21 + 10 + 2 unequal charges on the sphere S² with the long-range repulsion −r

33 classical particles lie on the unit sphere in ℝ³: 21 of kind A with charge q = 1, 10 of kind B with charge q = 4 and 2 of kind C with charge q = 6. A pair at chord distance r has the energy qq′ times −r. Enclose the lowest total energy E₀.

Bounds are rounded outwards (lower ones down, upper ones up). Unless stated otherwise, gaps come from the printed bounds.

With t = x·y = 1 − r²/2, two unit charges have f(t) = −(2 − 2t)^(1/2). The zonal polynomials of S² are P₁ = t, P₂ = (3t² − 1)/2, P₃ = (5t³ − 3t)/2, P₄ = (35t⁴ − 30t² + 3)/8, … By the addition theorem, Σ_ij z_i z_j P_k(t_ij) ≥ 0 for any weights z.

First take z = q. Then any h = Σ c_k P_k ≤ f with c₁, c₂, … ≥ 0 gives E₀ ≥ [5329c₀ − 253h(1)]/2, as Σq = 73 and Σq² = 253. That is the Delsarte–Yudin problem for M = 5329/253 ≈ 21.063 equal particles. If their low multipoles vanished, a particle's partners would have Σ t^j = M⟨t^j⟩ − 1, with the uniform average ⟨t^j⟩, that is −1, 6.0211, −1, 3.2126, −1, 2.009, … The best h of degree m touches f at the nodes t of their Gauss or Radau rule, with weights w, and proves 126.5 Σ w f. The table skips some m, and uses the unrounded t and w.
m | t (w) | f(t) | lower bound
1 | −0.050 (20.06) | −1.449 | −3678
2 | −1 (4.97), 0.263 (15.09) | −2.000, −1.214 | −3575.3
3 | −0.604 (9.87), 0.487 (10.19) | −1.791, −1.013 | −3542.6
4 | −1 (2.16), −0.343 (10.02), 0.583 (7.88) | −2.000, −1.639, −0.9127 | −3534.34
5 | −0.798 (5.25), −0.097 (8.58), 0.646 (6.23) | −1.896, −1.481, −0.8418 | −3531.16
7 | −0.935 (1.95), −0.576 (5.54), 0.050 (7.13), 0.672 (5.45) | −1.967, −1.776, −1.379, −0.8099 | −3530.36

A single h touches f at the same t for all pairs, whatever their charges. Instead give pairs of the kinds a and b their own h_ab = c_ab + Σ G_k[a, b] P_k ≤ f. If the matrices G_k are positive semidefinite, each multipole term T_k = ½ Σ_ij q_i q_j G_k[a_i, a_j] P_k(t_ij) is nonnegative, and E is a constant plus Σ_pairs qq′(f − h_ab) + Σ T_k. A certificate of degree 3, checked in interval arithmetic, is
h_AA = −1.34802 + 0.7787 P₁ + 0.1544 P₂ + 0.0551 P₃
h_AB = −1.34799 + 0.7716 P₁ + 0.1469 P₂ + 0.0448 P₃
h_AC = −1.34868 + 0.7663 P₁ + 0.1412 P₂ + 0.0387 P₃
h_BB = −1.34897 + 0.7647 P₁ + 0.1399 P₂ + 0.0369 P₃
h_BC = −1.35024 + 0.7594 P₁ + 0.1344 P₂ + 0.0319 P₃
h_CC = −1.35176 + 0.7542 P₁ + 0.1292 P₂ + 0.0277 P₃
The G_k pass an exact positivity test, with determinants 4.9×10⁻⁹, 9.6×10⁻¹⁰, 3.2×10⁻⁹. The constant is qq′c_ab for each pair, less ½q² Σ_k G_k[a, a] for each particle:
E₀ ≥ 210 × (−1.34802) + 840 × (−1.34799) + 252 × (−1.34868) + 720 × (−1.34897) + 480 × (−1.35024) + 36 × (−1.35176) − 10.5 × 0.9882 − 80 × 0.9415 − 36 × 0.9111 = −3541.79582.

Semidefinite programs give the best certificates. The middle columns are the dual optimum's nearest shell with at least 0.05 partners, as t (partners), and are uncertified.
degree | A around A | A around B | A around C | B around B | B around C | C around C | lower bound | seconds
1 | 0.022 (20) | −0.021 (21) | −0.053 (21) | −0.066 (9) | −0.099 (10) | −0.134 (1) | −3678 | 0.06
2 | 0.363 (15.63) | 0.302 (16.07) | 0.257 (13.64) | 0.239 (6.65) | 0.191 (7.79) | 0.141 (1) | −3574.7 | 0.09
3 | 0.61 (11.65) | 0.533 (10.73) | 0.471 (7.09) | 0.453 (4.28) | 0.389 (6.46) | 0.324 (0.4) | −3541.7 | 0.1
6 | 0.841 (7.75) | 0.721 (3.68) | 0.593 (5.51) | 0.611 (3.51) | 0.5 (3.6) | 0.4 (1) | −3528.853 | 0.3
10 | 0.897 (5.24) | 0.757 (2.63) | 0.005 (3.77) | 0.616 (3.16) | 0.528 (4.75) | 0.442 (1) | −3528.005 | 0.6
16 | 0.908 (4.71) | 0.76 (1.88) | −0.021 (3.03) | 0.626 (3.26) | 0.529 (4.74) | 0.438 (1) | −3527.9315 | 0.9
24 | 0.908 (4.65) | 0.76 (1.87) | 0.02 (2.16) | 0.626 (3.26) | 0.529 (4.74) | 0.439 (1) | −3527.9302 | 1.7

The best of 800 numerical descents (point group C2v) has its nearest pairs in these ranges (up to four in a row).
pairs | t (partners) | energy of all such pairs
A around A | 0.93 to 0.89 (4.19), 0.78 to 0.6 (5.62), 0.5 to 0.15 (5.24), 0.07 to −0.06 (2.1) | −209.3999
A around B | 0.78 to 0.77 (2), 0.69 (0.4), 0.53 to 0.44 (2.8), 0.31 to 0.02 (5) | −1210.2694
A around C | 0.07 to 0.06 (3), −0.11 to −0.12 (4), −0.22 (2), −0.35 (2) | −416.2393
B around B | 0.65 to 0.63 (2.6), −0.08 to −0.1 (3.2), −0.44 to −0.46 (1.6), −0.81 to −0.82 (1.6) | −1018.4997
B around C | 0.53 to 0.52 (6), −0.18 (2), −0.87 (2) | −614.5784
C around C | −0.34 (1) | −58.8807
So −3527.9302 ≤ E₀ ≤ −3527.8674. Relative to the correlation energy (the 143.9 saved over random positions), the gap is 1.7% with a single h of degree 7, and with matrices 104% at degree 1, 33% at 2, 9.6% at 3, 0.68% at 6, 0.096% at 10, 0.045% at 16 and 0.044% at 24.

From unrounded values, the last gap comes from T₃ (16%), f − h on AB pairs (13%), T₅ (13%), f − h on CC pairs (13%) and other terms, each no larger (45% in all). In the degree-24 certificate, the top eigenvectors of G₁, G₂, …, times the charges, weight a C 5.9, 5.37, 4.36, 2.96, 1.35 times as much as an A, against the charge ratio 6.